Frustrating spins 1 on an edge-capped tetrahedron

All 5 sites have spin s = 1. H = Σ J Sᵢ·Sⱼ over 8 bonds:
J = 1 on 1–5, 2–5
J = −1 on 1–4, 2–3, 3–4
J = x on 1–2, 1–3, 2–4
As x rises from 0, bound the first point x* at which the ground state's total spin changes.

Bounds are rounded outwards (lower ones down, upper ones up), and the intercepts and slopes of the states' lines are rounded up. Percentages come from the printed bounds.

Write H = A + xB. For x ≤ 0, Lieb–Mattis applies to the sublattices {1,2,3,4} and {5}, of spins 4×1 = 4 and 1, so S = 3. Let E be the lowest energy with S = 3, and F that of the other 5 sectors. Certified diagonalization (<0.1 s) gives, at x = 0:
S | multiplets | energy ≥ | slope ⟨B⟩ ≤
0 | 6 | −2.137 | −3.114
1 | 15 | −3.017 | −2.338
2 | 15 | −4.250 | −0.362
3 | 10 | −5.746 | 2.873
4 | 4 | −3.792 | 2.873
5 | 1 | −1.001 | 3.001

Split B into solvable pieces, with S(…) summing spins:
  0.5 S₁·S(2,3) ≥ −0.5×1×(2 + 1) = −1.5; likewise S₂·S(1,4)
  0.5 S₁·S₃ ≥ −0.5×1×(1 + 1) = −1; likewise S₂·S₄
Pairs in several pieces get their full J: 2×0.5 = 1 on 1–2, 1–3 (and pairs equivalent by symmetry). So B ≥ −2×1.5 − 2×1 = −5. By Weyl, F ≥ −4.25 − 5x while E's state at x = 0 gives E ≤ −5.745 + 2.873x, so x* ≥ 1.495/7.873 ≥ 0.189.

E and F are concave, so they lie above their chords and below their states' lines ⟨A⟩ + x⟨B⟩. The spin holds while one of E's lines is under F's chords, and has changed once one of F's lines is under E's chords. A coarse scan first finds the spin changed at x = 0.5, so start there.
x = 0.5: E ≥ −4.333 with line −5.711 + 2.757x, and F ≥ −4.493 (S = 2) with line −4.151 − 0.682x.
  −5.711 + 2.757x minus F's chord is −1.461 at 0 and 0.1605 at 0.5, so x* ≥ 0.5×1.461/1.6215 ≥ 0.4505.
  −4.151 − 0.682x minus E's chord is 1.595 at 0 and −0.159 at 0.5, so x* ≤ 0.5×1.595/1.754 ≤ 0.4547.
x = 0.453: E ≥ −4.4629 with line −5.7199 + 2.7751x, and F ≥ −4.4618 (S = 2) with line −4.1827 − 0.6158x.
  [0, 0.453] is safe: at worst, at 0.453, −4.4627 < −4.4618.
  −5.7199 + 2.7751x minus F's chord is −0.0009797 at 0.453 and 0.16065 at 0.5, so x* ≥ 0.453 + 0.047×0.0009797/0.1616297 ≥ 0.4532.
  −4.1827 − 0.6158x minus E's chord is 0.0012426 at 0.453 and −0.1576 at 0.5, so x* ≤ 0.453 + 0.047×0.0012426/0.1588426 ≤ 0.4534.

So 0.4532 ≤ x* ≤ 0.4534. The width is 0.044% of the lower end, and Weyl's bound reached 42% of that end. To first order in x, S = 2 would cross at (−4.25 + 5.746)/(2.873 + 0.362) ≈ 0.462. Classical spins start to cant near 0.411. Further diagonalization finds a ground state with S = 2 at x = 0.455 and 0.5; S = 1 at x = 1, 1.5, 2, 3, 5 and 10.